Temple's bound for an excited level of H₇⁶⁺ as a capped trigonal prism

Nuclei 1–3 (charge 1) are at height z = 2, 2.4 from the z axis, at azimuths 0°, 120° and 240°; nuclei 4–6 (charge 1) are at height z = −2, 2.4 from the z axis, at azimuths 0°, 120° and 240°; nucleus 7 (charge 1) is at (0,0,6.8). They are held fixed. An electron in ℝ³, at distances r₁, …, r₇ from them, has H = −½Δ − 1/r₁ − … − 1/r₇ in atomic units. We enclose the lowest level E that transforms like sin 3φ (φ is the azimuth) under C₃v, about the centroid, from a trial function's mean ⟨H⟩ and variance σ².

Bounds are rounded outwards (lower ones down, upper ones up), and gaps come from the printed numbers. Each basis's ⟨H⟩ and Eckart's numerator are rounded up, and ρ and Eckart's denominator down.

The point group C₃v makes the sites within {1–3} and {4–6} equivalent. The distances, which the sums use unrounded, are
site | to 1 | to 2 | to 3 | to 4 | to 5 | to 6 | to 7 | others' charge/distance, summed
1 | 0 | 4.16 | 4.16 | 4 | 5.77 | 5.77 | 5.37 | 1.26
4 | 4 | 5.77 | 5.77 | 0 | 4.16 | 4.16 | 9.12 | 1.19
7 | 5.37 | 5.37 | 5.37 | 9.12 | 9.12 | 9.12 | 0 | 0.888

All trial functions below have E's symmetry. If ρ is at most the next level of that symmetry, then ⟨(H−E)(H−ρ)⟩ ≥ 0, so E ≥ ⟨H⟩ − σ²/(ρ − ⟨H⟩) once ⟨H⟩ < ρ. Birman–Schwinger with N Sturmian shells on each of the 7 sites and a bounded tail certifies these floors under the first three such levels:
N | lowest | second | third | time
2 | −3.13 | −3.13 | −2.73 | 30 ms
4 | −1.45 | −1.43 | −1.22 | 40 ms
6 | −1.07 | −0.961 | −0.803 | 60 ms
8 | −1.02 | −0.865 | −0.713 | 0.1 s
12 | −1.01 | −0.842 | −0.699 | 1.1 s
15 | −1.009 | −0.8403 | −0.6973 | 4.0 s
So take ρ = −0.841.

Now give each site Gaussians with exponents 0.012×2.5ʲ, j = 0–16 for p, 0–7 for d and 2–5 for f, and keep their combinations of that symmetry; the interval integrals take 15 s. Temple uses the Ritz vector, and Lehmann's bound is Temple's maximized over the basis, which grows in j or in angular momentum, whichever gives the smaller σ². The split is the percentage of σ² within 0.1 of a site, from 0.1 to 1, and beyond 1 (uncertified).
basis | size | ⟨H⟩ | σ² ≤ | split | Temple | Lehmann | its gap/(−E)
p, j≤4 | 10 | −0.9896 | 0.0135 | <1/35/65 | −1.081 | −1.065 | 7.5%
pd, j≤4 | 30 | −1.0062 | 0.00601 | 1/68/31 | −1.043 | −1.039 | 3.3%
pd, j≤6 | 42 | −1.00721 | 0.00161 | 3/28/69 | −1.0169 | −1.0157 | 0.84%
pdf, j≤6 | 70 | −1.00800 | 0.000483 | 11/73/16 | −1.0109 | −1.0108 | 0.28%
pdf, j≤8 | 78 | −1.008016 | 0.000104 | 20/14/66 | −1.00864 | −1.00857 | 0.055%
pdf, j≤11 | 84 | −1.008017 | 7.44×10⁻⁵ | <1/7/93 | −1.00847 | −1.00840 | 0.038%
pdf, j≤16 | 94 | −1.008017 | 7.40×10⁻⁵ | <1/7/93 | −1.00847 | −1.00840 | 0.038%
In the last row Temple's bound is 7.40×10⁻⁵/0.167 ≈ 0.00044 under ⟨H⟩, and beats the Sturmian floor −1.009.

Raising the top exponent from 2.9 to 18 divides σ² by 4.6 and lifts Temple's bound by 0.0023, while the unrounded ⟨H⟩ moves by 9×10⁻⁶.

Leaving out some of the 94 functions moves the two unrounded bounds as follows:
left out | ⟨H⟩ rises by | Lehmann falls by
j>8 | 1.1×10⁻⁷ | 0.00017
exponents up to 0.03 | 2.2×10⁻⁵ | 0.00010
d | 0.0057 | 0.0052
f | 0.00079 | 0.0046
those on {1–3} | 0.027 | 0.019
those on {4–6} | 0.010 | 0.0051
those on {7} | 1.1×10⁻⁶ | 8.9×10⁻⁶

The second level's floor from N = 4, −1.43, is under E itself and can't serve as ρ. With ρ = −0.961 from N = 6, Temple's last gap would be 0.0016 in place of 0.00044. Lehmann's method with two levels under ρ = −0.698 gives E ≥ −1.00820. Its floor for the second level of this symmetry, with the second Ritz value, puts that level in [−0.83971, −0.83945], which is [0.16830, 0.16875] above E. By Eckart's inequality, at most (⟨H⟩ − E)/(ρ − E) ≤ 0.00019/0.167 ≤ 0.0012 of the last Ritz vector's squared norm lies outside the true state. Altogether −1.0082 ≤ E ≤ −1.008017.